Raising a lower bound a few operators at a time: one O–H σ bond and one lone pair of the molecule C=C=C=C(C)O with its C4–O–H12 angle at 165°

The molecule C₅H₆O (SMILES C=C=C=C(C)O, with its heavy atoms numbered from the left), with its C4–O–H12 angle set to 165°. Bond lengths in Å: O–H12 0.96. We keep 4 electrons in 3 localized RHF/6-31G* orbitals, and freeze the other 40. Filled in the mean field: 1 = σ(O–H12), 2 = p(O). Empty: 3 = σ*(O–H12).

Let a_p and b_p remove an up and a down electron from orbital p, and E_pq = a_p†a_q + b_p†b_q. Then H = Σ h_pq E_pq + ½ Σ (pq|rs) (E_pq E_rs − δ_qr E_ps) is defined by these rounded integrals, with h_pq = h_qp and (pq|rs) = (qp|rs) = (rs|pq). Any others are set to zero. That can drop small repulsion integrals, apart from their mean field, which we add to h. With that and the rounding, this H is only a model of the active space. Energies are in millihartree.
h11 = −3237, h22 = −2469, h33 = −1716, h13 = −400
(11|11) = 842, (11|22) = 662, (11|33) = 696, (22|22) = 723, (22|33) = 526, (33|33) = 694
(12|12) = 93, (13|13) = 152, (23|23) = 23
(11|13) = 136, (22|13) = 150, (33|13) = 23
(12|23) = 36

E₀ is the lowest energy of this finite-basis H for 4 electrons with total spin 0. ⟨H⟩ is linear in the moments γ_pq = ⟨E_pq⟩ and Γ(pq|rs) = ⟨E_pq E_rs⟩ − δ_qr γ_ps, the spin-free one- and two-electron reduced density matrices (RDMs). As H is real, we can take the state to be real, with γ_pq = γ_qp and Γ(pq|rs) = Γ(rs|pq) = Γ(qp|sr). Minimizing ⟨H⟩ over all values of the moments that meet a chosen set of necessary conditions is a semidefinite program, and gives a lower bound (the variational 2-RDM method, or bootstrap).

Our operators are the excitations E_pq, the triplet excitations M_pq = √6 b_p†a_q, the singlet pairs S_pq = b_q a_p + b_p a_q, the triplet pairs T_pq = √6 a_q a_p, the hole pairs S† and T†, and c_p = √2 a_p and c†. The square roots only clear fractions. Averaging a state over all directions of its spin leaves γ and Γ unchanged, so we always do so, for trial states too. Then γ and Γ determine the averages of our operators' products. Normal ordering gives
⟨E_pq†E_rs⟩ = δ_pr γ_qs + Γ(qp|rs)
⟨M_pq†M_rs⟩ = 3δ_pr γ_qs − Γ(qp|rs) − 2Γ(qs|rp)
⟨S_pq†S_rs⟩ = Γ(pr|qs) + Γ(ps|qr)
⟨c_p†c_q⟩ = γ_pq
For holes, replace γ_pq by 2δ_pq − γ_pq, and add 2δ_pq w_rs + 2δ_rs w_pq − δ_ps w_rq − δ_rq w_ps to each Γ(pq|rs), where w = δ − γ.

The N-representability conditions that we impose are:
- Sum rules, two for the number of electrons and one for the total spin: R = Σ γ_pp − 4, R_pq = Σ_r Γ(pq|rr) − 3γ_pq and V_pq = Σ_r Γ(pr|rq) are zero.
- Box bounds: 0 ≤ γ_pp ≤ 2, 0 ≤ Γ(pp|qq) ≤ 4, and any other γ is within ±1 and Γ within ±2.
- ⟨A†A⟩ ≥ 0 for each single operator A above.
- The square O†O has ⟨O†O⟩ ≥ 0 for every real combination O of the operators in a chosen basis, so that their moment matrix ⟨A†B⟩ is positive semidefinite. It has a block for each type of operator, and the constant 1 counts as type E. Complete blocks give the P (S, T), Q (S†, T†) and G (E, M) conditions. With only two holes, Q alone would already be exact.

This H is small enough to diagonalize, so we do that first. To make a trial state, we take the main kets of the exact lowest state, and optimize and round their amplitudes. This trial state, which we don't normalize, gives an upper bound. In its kets, pq creates the singlet pair a_p†b_q† + a_q†b_p†, and pp creates a_p†b_p†.
ψ = 100|11 22⟩ − 6|22 33⟩ − |11 33⟩
Its energy is U ≈ −7394.440, and its correlation energy, counted from its first ket, is 9.4. The orbitals hold 1.99, 2.00 and 0.01 electrons. By the gap we mean U minus the lower bound, and by a gain or loss a rise or fall of the lower bound. We also solve with complete blocks beforehand, and use that bound and E₀ to judge our progress and decide when to stop.

We start with an empty basis. The bound is then −8717.

At each step we look for single operators or small groups that would rule out the current minimizer, and shortlist them, mainly by cheap estimates that use ψ. We try each candidate by solving again, and keep the one that raises the bound most per operator. Those that we show or work through are picked afterwards: the winner, and a sample that favours large gains and violations. Choices are made before rounding, and ties or very near ties are broken arbitrarily. Gains, losses and computed bounds follow from the rounded gaps, so a very small gain or loss shows as zero. Moments, matrix entries, weights and other diagnostics are each rounded from unrounded values, so they can disagree in the last digits, or show as zero when small. Numbers are computed in floating point unless they are called proved. Proved bounds are rounded outwards, and the windows between them come from the printed numbers, as do percentages. By the minimizer we mean the optimal moments, taken near their analytic centre if they aren't unique.

The dual solution is a certificate: it writes ⟨H⟩ as the bound plus nonnegative terms, such as weighted squares. A term's slack is its value in ψ, so the slacks add up to the gap and show where the bound, or ψ, falls short. In a tight certificate, an operator's square can therefore have a large weight only if the operator nearly annihilates ψ. A certificate's split into squares isn't unique, so squares that we quote in different places can come from different splits.

Step 1. The gap is 1323. We try 22 candidates, and show 8.
Terms with most slack, taking at most one from each block: 226(2 − Γ(13|33)) has 452; 152(2 + Γ(13|13)) has 286.
(a) The minimizer has Γ(13|13) = −2 (−0.12 in ψ; coefficient 152 in ⟨H⟩, counting every term with this moment), γ11 = 2, γ33 = 0, Γ(11|33) = 0 and Γ(13|31) = 0. For O = M13 − 0.6 M31,
⟨O†O⟩ = [3γ33 − 2Γ(11|33) − Γ(13|31)] + 0.36[3γ11 − 2Γ(11|33) − Γ(13|31)] + 3.6Γ(13|13) = 0.00 + 2.16 − 7.20 = −5.04, against 1.7 in ψ.
Adding M13 and M31 would constrain Γ(13|13), whose box-bound term has slack 286. They gain 295.
(b) The minimizer has Γ(13|33) = 2 (0.00 in ψ; coefficient 46 in ⟨H⟩), Γ(11|11) = 2, Γ(11|13) = 0 and Γ(33|33) = 0. For O = S33 − 0.8 S13 + 0.4 S11,
⟨O†O⟩ = 2Γ(33|33) + 0.64[Γ(11|33) + Γ(13|31)] + 0.32Γ(11|11) − 3.2Γ(13|33) + 1.6Γ(13|13) − 1.28Γ(11|13) = 0.00 + 0.00 + 0.64 − 6.40 − 3.20 + 0.00 = −8.96, against 0.46 in ψ.
Adding S11, S13 and S33 would constrain Γ(13|33) and Γ(13|13), whose box-bound terms have slack 452 + 286 = 738. They gain 869.
Gains from other candidates: E13 and E33 → 452; M12 and M21 → 186; M12 and M23 → 144; M13 and M33 → 452; M31 and M33 → 285; S11†, S22† and S33† → 527.
We keep S11, S13 and S33. To see why S33 and S11 go together, note that S33|22 33⟩ = S11|11 22⟩. These kets have amplitudes −6 and 100 in ψ, so they cancel in S33 + 0.06 S11. Its square averages to 0.00040 in ψ, against 0.015 for S33 alone. The new certificate has S11 in the square of S33 − 0.44 S13 + 0.14 S11, with weight 278, and its cross terms with S11 supply all of the coefficient 152 of Γ(13|13) in ⟨H⟩.

In tables, O combines the new operators, and perhaps some already in the basis, so that its square has a negative average at the minimizer.

Step 2. The gap is 454. We try 22 candidates, and show 9.
The minimizer has Γ(12|12) = −2 (0.00 in ψ; coefficient 93 in ⟨H⟩), γ11 = 2, γ22 = 1.98, Γ(11|11) = 2 and Γ(22|22) = 1.98. For O = S11† + S22†,
⟨O†O⟩ = [4 − 4γ11 + 2Γ(11|11)] + [4 − 4γ22 + 2Γ(22|22)] + 4Γ(12|12) = 0.00 + 0.04 − 8.00 = −7.96, against 0.02 in ψ.
Adding S11† and S22† would constrain Γ(12|12), whose box-bound term has slack 186. They gain 186.
Other candidates:
add | O | ⟨O†O⟩ | in ψ | gain
E12, E21 | E12 + E21 | −4.0 | 0.01 | 186
E12, E21, E23 | E12 + 0.8 E21 + 0.8 E23 | −7.3 | 0.01 | 394
M12, M21 | M12 − M21 | −12 | <0.1 | 186
M12, M21, M23 | M12 − 0.6 M21 − 0.6 M23 | −13 | <0.1 | 393
M12, M23 | M12 − M23 | −12 | <0.1 | 144
M21, M23 | M21 − M23 | −4.4 | <0.01 | 64
S22 | S13 + S22 + S33 | −12 | 3.9 | 185
S11†, S13†, S22† | S22† + 0.6 S11† + 0.6 S13† | −8.4 | 0.01 | 395
We keep S22, which takes a singlet pair from p(O). The new certificate has S22 in the square of S22 + 0.96 S11 + 0.74 S13 + 0.24 S33, with weight 24, and its cross terms with S22 supply all of the coefficient 72 of Γ(12|32) in ⟨H⟩.

Step 3. The gap is 268.9. We try 22 candidates, and show 11.
(a) The minimizer has Γ(12|12) = −1.99 (0.00 in ψ; coefficient 93 in ⟨H⟩), γ11 = 2, γ13 = −0.62, γ22 = 1.97, γ33 = 0.03, Γ(12|21) = −1.97, Γ(12|23) = −0.14, Γ(12|32) = −0.16 and Γ(23|32) = 0. For O = E21 + 0.9 E12 + 0.4 E23,
⟨O†O⟩ = [γ11 + Γ(12|21)] + 0.81[γ22 + Γ(12|21)] + 0.16[γ33 + Γ(23|32)] + 1.8Γ(12|12) + 0.8[γ13 + Γ(12|23)] + 0.72Γ(12|32) = 0.03 + 0.00 + 0.00 − 3.58 − 0.61 − 0.12 = −4.28, against 0.01 in ψ.
Adding E12, E21 and E23 gains 254.2.
(b) The minimizer has Γ(13|22) = −2 (0.00 in ψ; coefficient 300 in ⟨H⟩), Γ(11|22) = 3.95 and Γ(22|33) = 0. For O = S23 + 0.6 S12,
⟨O†O⟩ = [Γ(22|33) + Γ(23|32)] + 0.36[Γ(11|22) + Γ(12|21)] + 1.2[Γ(12|23) + Γ(13|22)] = 0.00 + 0.71 − 2.57 = −1.86, against 0.72 in ψ.
Adding S12 and S23 gains 68.6, though neither helps alone.
(c) The minimizer has Γ(12|12) = −1.99 (0.00 in ψ; coefficient 93 in ⟨H⟩). For A = M12 and B = M21,
⟨A†A⟩ = 3γ22 − 2Γ(11|22) − Γ(12|21) = 0
⟨A†B⟩ = −3Γ(12|12) = 5.96, ⟨B†B⟩ = 3γ11 − 2Γ(11|22) − Γ(12|21) = 0.08
So O = A − B has ⟨O†O⟩ = −12, against less than 0.1 in ψ.
Adding M12 and M21 gains 180.9.
Gains from other candidates: E12 and E21 → 180.8; E21 and E23 → 73.4; M12, M21 and M32 → 246.0; M22 and M31 → 65.9; M31 and M33 → 45.4; S11† and S22† → 180.9; S12† and S23† → 75.4; c1 and c3 → 32.5.
We keep M12 and M21. Since M12 puts an electron into the nearly full σ(O–H12), it nearly annihilates ψ, and its square averages to only 0.022 there. The new certificate has M12 in the square of M12 − 0.06 M21, with weight 243, and its cross terms with M12 supply all of the coefficient 93 of Γ(12|12) in ⟨H⟩.

Step 4. The gap is 88.0. We try 22 candidates, and show 11.
(a) The minimizer has Γ(13|22) = −2 (0.00 in ψ; coefficient 300 in ⟨H⟩). For A = S12† and B = S23†,
⟨A†A⟩ = 2 − γ11 − γ22 + Γ(11|22) + Γ(12|21) = 0
⟨A†B⟩ = −γ13 + Γ(12|23) + Γ(13|22) = −1.42, ⟨B†B⟩ = 2 − γ22 − γ33 + Γ(22|33) + Γ(23|32) = 0
So O = A + B has ⟨O†O⟩ = −2.8, against 0 in ψ.
Adding S12† and S23† would constrain Γ(13|22), whose box-bound term has slack 67. They gain 66.8.
(b) The minimizer has Γ(13|22) = −2 (0.00 in ψ; coefficient 300 in ⟨H⟩), γ11 = 2.00, γ13 = −0.65, γ33 = 0.04, Γ(11|22) = 3.92, Γ(12|21) = −1.96, Γ(12|23) = −0.06, Γ(22|33) = 0.00 and Γ(23|32) = 0.00. For O = M21 − M23,
⟨O†O⟩ = [3γ11 − 2Γ(11|22) − Γ(12|21)] + [3γ33 − 2Γ(22|33) − Γ(23|32)] − 2[3γ13 − Γ(12|23) − 2Γ(13|22)] = 0.12 + 0.12 − 4.22 = −3.98, against less than 0.01 in ψ.
Adding M23 would constrain Γ(13|22), whose box-bound term has slack 67. It gains 72.8.
Gains from other candidates: E11 and E13 → 19.9; E12 and E23 → 9.3; E13 and E22 → 63.4; M11 and M13 → 64.3; M32 → 65.1; S12 and S23 → 65.0; T12 and T23 → 55.9; c1 and c3 → 27.5; c1† and c3† → 55.9.
We keep M23, which moves an electron from σ*(O–H12) to p(O) and flips its spin. Since M23 puts an electron into the nearly full p(O), it nearly annihilates ψ, and its square averages to only 0.0006 there. The new certificate has M23 in the square of M23 − 0.92 M21 − 0.69 M12, with weight 18, and its cross terms with M23 supply 67 of the coefficient 300 of Γ(13|22) in ⟨H⟩.

If a square averages to −v at the minimizer, forcing it up to zero should raise the bound by about kv²/2, where k is its stiffness. A new operator often gains more than that, since it allows other squares too. One extra solve gives the stiffness of every square: 1/k = gᵀ(∇²Φ)⁻¹g, where g is the gradient of that average with respect to the independent moments, and Φ = −μ Σ log det is the interior-point solver's barrier, summed over the blocks and scalar inequalities, at the central path's point with μ = gap/200. These estimates can be a poor guide, so we leave them out at steps where box bounds account for much of the gap, and out of a step's table, or its set of worked examples, if that has an estimate far above the gap.

Step 5. The gap is 15.20. We try 22 candidates, and show 13.
(a) The minimizer has Γ(13|13) = −0.32 (−0.12 in ψ; coefficient 152 in ⟨H⟩), Γ(11|33) = 0.101 (0.00 in ψ), γ11 = 2.00, γ33 = 0.051 and Γ(13|31) = −0.05. For O = M13 − 0.2 M31,
⟨O†O⟩ = [3γ33 − 2Γ(11|33) − Γ(13|31)] + 0.04[3γ11 − 2Γ(11|33) − Γ(13|31)] + 1.2Γ(13|13) = 0.001 + 0.234 − 0.384 = −0.149, against 0.12 in ψ.
Adding M13 and M31 would give the enlarged matrix the lowest eigenvalue −0.15, whose eigenvector's square has stiffness 560, which suggests a gain of 6.3. They gain 13.92, though neither helps alone.
(b) The minimizer has γ11 = 1.999, Γ(11|11) = 1.999 and Γ(33|33) = 0.05. For O = S11† + 0.2 S33†,
⟨O†O⟩ = [4 − 4γ11 + 2Γ(11|11)] + 0.04[4 − 4γ33 + 2Γ(33|33)] + 0.8Γ(13|13) = 0.002 + 0.156 − 0.256 = −0.098, against 0.078 in ψ.
Adding S11† and S33† would give eigenvalue −0.10 and stiffness 1300, so we expect 6.5. They gain 13.92.
(c) The minimizer has γ13 = −0.24 (0.00 in ψ; coefficient −800 in ⟨H⟩). For O = c1† − 0.1 c3†,
⟨O†O⟩ = [2 − γ11] + 0.01[2 − γ33] + 0.2γ13 = 0.001 + 0.019 − 0.048 = −0.028, against 0.027 in ψ.
Adding c1† and c3† would give eigenvalue −0.028 and stiffness 11000, so we expect 4.3. They gain 4.85.
Gains from other candidates: the constant and E13 → 5.50; E12 and E32 → 3.82; E13 and E31 → 12.26; E13 and E33 → 3.43; M11, M13 and M31 → 14.35; M13 and M22 → 4.39; M13, M22 and M31 → 14.31; M32 → 6.52; S11† and S13† → 1.46; T12 and T23 → 4.85.
We keep M13 and M31. Note that M13|22 33⟩ = −M31|11 22⟩. These kets have amplitudes −6 and 100 in ψ, so they cancel in M13 − 0.06 M31. Its square averages to 0 in ψ, against 0.022 for M13 alone. The new certificate has M31 in the square of M13 − 0.07 M31, with weight 288, and its cross terms with M31 supply 113 of the coefficient 152 of Γ(13|13) in ⟨H⟩.

Step 6. The gap is 1.277. We try 13 candidates, and show 7.
Terms with most slack: the square of M21 − 0.78 M12 + 0.48 M23 with weight 24 has 0.46; the square of S33 − 0.58 S13 + 0.05 S11 + 0.03 S22 with weight 158 has 0.40.
The minimizer has Γ(13|22) = −0.10 (0.00 in ψ; coefficient 300 in ⟨H⟩). For A = M23, B = M21 and C = M32,
⟨A†A⟩ = 3γ33 − 2Γ(22|33) − Γ(23|32) = 0.0072
⟨A†B⟩ = 3γ13 − Γ(12|23) − 2Γ(13|22) = 0.0072, ⟨B†B⟩ = 3γ11 − 2Γ(11|22) − Γ(12|21) = 0.007
⟨A†C⟩ = −3Γ(23|23) = 0.21, ⟨B†C⟩ = −3Γ(12|32) = 0.01, ⟨C†C⟩ = 3γ22 − 2Γ(22|33) − Γ(23|32) = 5.97
So O = A − 0.6B − 0.03C has ⟨O†O⟩ = −0.0058, against 0.0026 in ψ.
Adding M32 would give eigenvalue −0.0040 and stiffness 49000, so we expect 0.39. It gains 0.341.
Other candidates:
add | lowest eigenvector of the enlarged matrix | eigenvalue −v | eigenvector's square in ψ | k | kv²/2 | gain
E12, E21, E23 | 0.6 E21 + 0.6 E23 + 0.5 E12 | −0.0034 | 0.0025 | 77000 | 0.45 | 0.323
E21, E23, E32 | 0.8 E23 + 0.5 E21 + 0.03 E32 | −0.0016 | 0.0010 | 230000 | 0.29 | 0.276
M11 | 0.8 M11 + 0.6 M13 − 0.06 M31 | −0.0087 | 0.0030 | 8900 | 0.34 | 0.430
M22 | 0.7 M22 − 0.7 M13 + 0.05 M31 | −0.0067 | 0.00005 | 14000 | 0.31 | 0.385
M33 | M33 + 0.03 M31 + … | −0.0039 | 0.0039 | 43000 | 0.33 | 0.402
S13†, S22† | 0.8 S13† + 0.6 S22† | −0.0069 | 0.00015 | 61000 | 1.5 | 0.445
We keep M11, which flips the spin in σ(O–H12).

Step 7. The gap is 0.847. We try 14 candidates, and show 7.
add | eigenvector | −v | in ψ | k | kv²/2 | gain
E11, E13, E31 | E13 + 0.06 E31 + 0.019 E11 | −0.0014 | 0.0014 | 250000 | 0.25 | 0.289
E13, E22, E31 | E13 + 0.06 E31 + 0.019 E22 | −0.0014 | 0.0014 | 250000 | 0.25 | 0.292
M22 | 0.8 M11 + 0.5 M22 − 0.08 M13 + … | −0.0013 | 0.0015 | 280000 | 0.24 | 0.316
M32 | 0.9 M23 + 0.3 M21 − 0.3 M12 − 0.02 M32 | −0.0015 | 0.0030 | 77000 | 0.087 | 0.066
M33 | 0.9 M33 − 0.5 M11 + 0.05 M13 + … | −0.0035 | 0.0040 | 41000 | 0.25 | 0.316
S11†, S13† | S13† + 0.3 S11† | −0.0014 | 0.0012 | 230000 | 0.23 | 0.296
S11†, S22†, S33† | 0.7 S22† + 0.7 S11† + 0.06 S33† | −0.011 | 0.0008 | 9200 | 0.56 | 0.756
We keep M22, which flips the spin in p(O).

Step 8. The gap is 0.531. We try 11 candidates, and show 7.
Terms with most slack: the square of M21 + 0.8 M23 − 0.42 M12 with weight 36 has 0.28; the square of S33 − 0.07 S13 + 0.06 S11 + … with weight 285 has 0.13.
add | eigenvector | −v | in ψ | k | kv²/2 | gain
E11, E13, E31 | E13 + 0.06 E31 + 0.008 E11 | −0.00024 | 0.00030 | 1100000 | 0.032 | 0.043
E13, E22, E31 | E13 + 0.06 E31 + 0.008 E22 | −0.00024 | 0.00030 | 1100000 | 0.032 | 0.044
M32 | 0.9 M23 + 0.3 M21 − 0.2 M12 − 0.017 M32 | −0.0013 | 0.0022 | 72000 | 0.061 | 0.062
S11†, S13† | S13† + 0.1 S11† | −0.00023 | 0.00022 | 1400000 | 0.037 | 0.049
S11†, S22†, S33† | 0.7 S22† + 0.7 S11† + 0.06 S33† | −0.0091 | 0.00032 | 10000 | 0.41 | 0.441
S13†, S22† | 0.7 S13† + 0.7 S22† | −0.0036 | 0.00018 | 16000 | 0.10 | 0.084
S13†, S33† | S13† − 0.009 S33† | −0.00029 | 0.00029 | 980000 | 0.041 | 0.049
We keep S11†, S22† and S33†. Note that S11†|22 33⟩ = S33†|11 22⟩. These kets have amplitudes −6 and 100 in ψ, so they cancel in S11† + 0.06 S33†. Its square averages to 0 in ψ, against 0.014 for S11† alone. The new certificate has S33† in the square of S11† + 0.18 S22† + 0.06 S33†, with weight 502, and its cross terms with S33† supply 127 of the coefficient 152 of Γ(13|13) in ⟨H⟩.

With 14 operators added, the bound is −7394.530 and the gap is 0.090. We stop here, because little is left to gain in this way.

To judge what completing one block would gain, we can add up kv²/2 over the negative eigenvectors that it would have at the last minimizer:
block | lowest eigenvalue | Σ kv²/2 | gain
E | −0.000026 | 0.002 | 0.004
M | −0.00013 | 0.009 | 0.007
S | 0 | 0 | 0.000
S† | −0.00054 | 0.008 | 0.007
T | 0.0009 | 0 | 0.000
T† | 0 | 0 | 0.000
Completing every block, which gives all of P, Q and G, would leave a gap of 0.083. Adding the T1 and T2 conditions as well, ⟨O†O + OO†⟩ ≥ 0 for every cubic O, would leave 0.083.

To see which of the first 7 choices still matter, we take each out of the final basis in turn:
operators | gain when added | loss if removed now
S11, S13, S33 | 869 | 0.000
S22 | 185 | 0.000
M12, M21 | 180.9 | 2.454
M23 | 72.8 | 2.454
M13, M31 | 13.92 | 0.303
M11 | 0.430 | 0.230
M22 | 0.316 | 0.001

A cheaper search takes the candidate with the highest score per operator at each step, without trying the others. Let −v be the lowest eigenvalue that the candidate's block would have at the minimizer, and s the average in ψ of that eigenvector's square. To offset the factors √6, we divide the violations in blocks M, T and T† by 3 before comparing them. From the same start, each score picks up to 14 operators, and stops sooner if it finds no candidate that fits. These are its picks, and the gap after each:
By the violation v: S11†, S22† and S33† → 796; S13† → 336; S12† and S23† → 0.083.
By the relative violation v/(v + s): S12† and S23† → 1123; S13† and S22† → 979; S11† → 341; S33† → 0.083.
By their product v²/(v + s): S11†, S22† and S33† → 796; S13† → 336; S12† and S23† → 0.083.
The search above left 0.090 after 14 operators.

For a proof in whole numbers, we take the conditions that we chose, and leave out operators or split blocks wherever that loses little. We then search for whole numbers near their sum-of-squares certificate for 400⟨H⟩, by lattice reduction and simulated annealing, having found nothing good enough for 40⟨H⟩ or 100⟨H⟩. Each Gram matrix Z below is given by its lower triangle. It is positive semidefinite, since in Gaussian elimination every pivot is positive, and so Σ Z_AB ⟨A†B⟩ ≥ 0.

M11: 175310
M22: −31962 13751
M13: −15066 2289 1324
Pivots: 175310, 7924, 2.8

M21: 65858
M23: −24022 8887
M12: 13124 −4800 2617
Pivots: 65858, 125, 0.34

S11†: 244025
S22†: 28986 38244
S33†: 15200 2300 954
Pivots: 244025, 34801, 0.19

Sum rules: −456148 R + 195352 R11 + 28490 R13 + 142474 R22 + 85696 R33 + 10928 V11 − 10088 V13 − 33109 V22 + 51196 V33
Subtract the averages of all these from 400⟨H⟩. For example, these coefficients of 400⟨H⟩ split as follows:
γ13: −320000 = −234528 (M) − 85470 (sum rules) − 2 (remainder)
Γ(11|13): 108800 = 90396 (M) + 18402 (sum rules) + 2 (remainder)
Γ(12|12): 37200 = −78744 (M) + 115944 (S†)
Γ(12|21): 37200 = 59373 (M) − 22181 (sum rules) + 8 (remainder)
Γ(13|13): 60800 = 60800 (S†)
Γ(13|31): 60800 = −1324 (M) + 62124 (sum rules)
Γ(23|23): 9200 = 9200 (S†)
Γ(23|32): 9200 = −8887 (M) + 18087 (sum rules)
The remainder is −2957484 − 2γ13 − 158γ22 + 19γ33 + 2Γ(11|13) + 8Γ(12|21) − 2Γ(13|33) + 4Γ(22|33), which by the box bounds is at least −2957826.
So E₀ ≥ −2957826/400. The computed bound was −7394.530, so this shorter proof gives up 0.035.

With the trial state, we have proved −7394.565 ≤ E₀ ≤ −7394.439, a window of 0.126, or 1.3% of ψ's correlation energy. Our earlier diagonalization gave E₀ ≈ −7394.523, so the lower bound is off by 0.042 and the upper by 0.084.